A one-dimensional cluster A₂B with contact forces

The real line holds two bosons A of mass 4 and one particle B of mass 1. H = Σpᵢ²/2mᵢ + Σgᵢⱼδ(xᵢ − xⱼ) over three pairs (ħ = 1), where g(AA) = −1 and g(AB) = −1. Is A₂B stable, and where is the bottom E of its spectrum?

Decimal bounds, including those on the margin of stability, are rounded outwards (lower ones down, upper ones up). Percentages come from the printed bounds.

A pair of reduced mass μ has the cusp exp(−κ|x|), with κ = −μg: κ(AA) = 1 × 2 = 2 and κ(AB) = 1 × 4/5 = 4/5. So A₂ is bound at −½ × 2 × 1 = −1 and AB is bound at −½ × 4/5 × 1 = −2/5.

Hall–Post: the internal kinetic energy is the sum of the pairs' relative ones with weights (mᵢ + mⱼ)/9, and each weight divides that pair's energy. That gives E ≥ −1/(8/9) − 2 × (2/5)/(5/9) = −513/200 = −2.5650.

Barta: E is at least the least Hψ/ψ of any positive ψ. The product ψ of the three cusps cancels every δ, and decays in each gap at the rate a = Σκ of the pairs spanning it. With vᵢ = −∂ᵢ ln ψ/mᵢ, the two orderings up to reflection have
ordering | a | v | Hψ/ψ = −Σ½mv² | probability
AAB | 14/5, 8/5 | −7/10, 3/10, 8/5 | −49/50 − 9/50 − 32/25 = −61/25 | 7/9
ABA | 14/5, 14/5 | −7/10, 0, 7/10 | −49/50 − 49/50 = −49/25 | 2/9
The least value, in AAB, proves E ≥ −61/25 = −2.4400. The probabilities go as 1/Πa, halved for ABA with no separate mirror image, and averaging gives E ≤ −7/3 ≤ −2.3333.

The v need not be a gradient. Squaring ∂ᵢ + mᵢvᵢ proves E ≥ −max Σ½mv² whenever the separation speeds of two neighbours, before and after their exchange, add up to at least −2g: 2 for AA and 2 for AB. The optimum rounds to this, with v reversed and negated in mirror images.
ordering | v | Σ½mv²
AAB | −0.69, 0.31, 1.55 | 2.34565
ABA | −0.76, 0, 0.76 | 2.3104
In AAB, for instance, AA has 2 × 1 = 2 and AB has 1.24 + 0.76 = 2 with ABA. Hence E ≥ −2.34565.

For an upper bound, let the rate in a gap depend freely on the two groups that it separates: a = 2.8 for A–AB and 1.6 for B–A₂.
ordering | probability | v | Σ½mv² | contacts Σga
AAB | 0.7778 | −0.7, 0.3, 1.6 | 2.440 | −2.8 − 1.6 = −4.4
ABA | 0.2222 | −0.7, 0, 0.7 | 1.960 | −2.8 − 2.8 = −5.6
The unrounded entries give E ≤ −2.3333, and sums of 3, 8 and 24 such functions, with identical particles told apart and then symmetrized, give −2.3354, −2.3360 and −2.3360 (0.56 s).

Against E ≤ −2.3360, relative gaps are 9.8% for Hall–Post, 4.5% for Barta and 0.11% for the unrounded v, whose bound is −2.3385 (6 ms). Uncertified, the optimum's multipliers (and the trial state) give probability 0.799 (0.789) to AAB and 0.201 (0.211) to ABA, while ⟨δ⟩ is 2.21 (2.22) for AA and 1.23 (1.22) for AB.

Thresholds are −1 for B + A₂ and −2/5 for A + AB. So A₂B is stable, by at least 1.3360 and at most 1.3385, against B + A₂.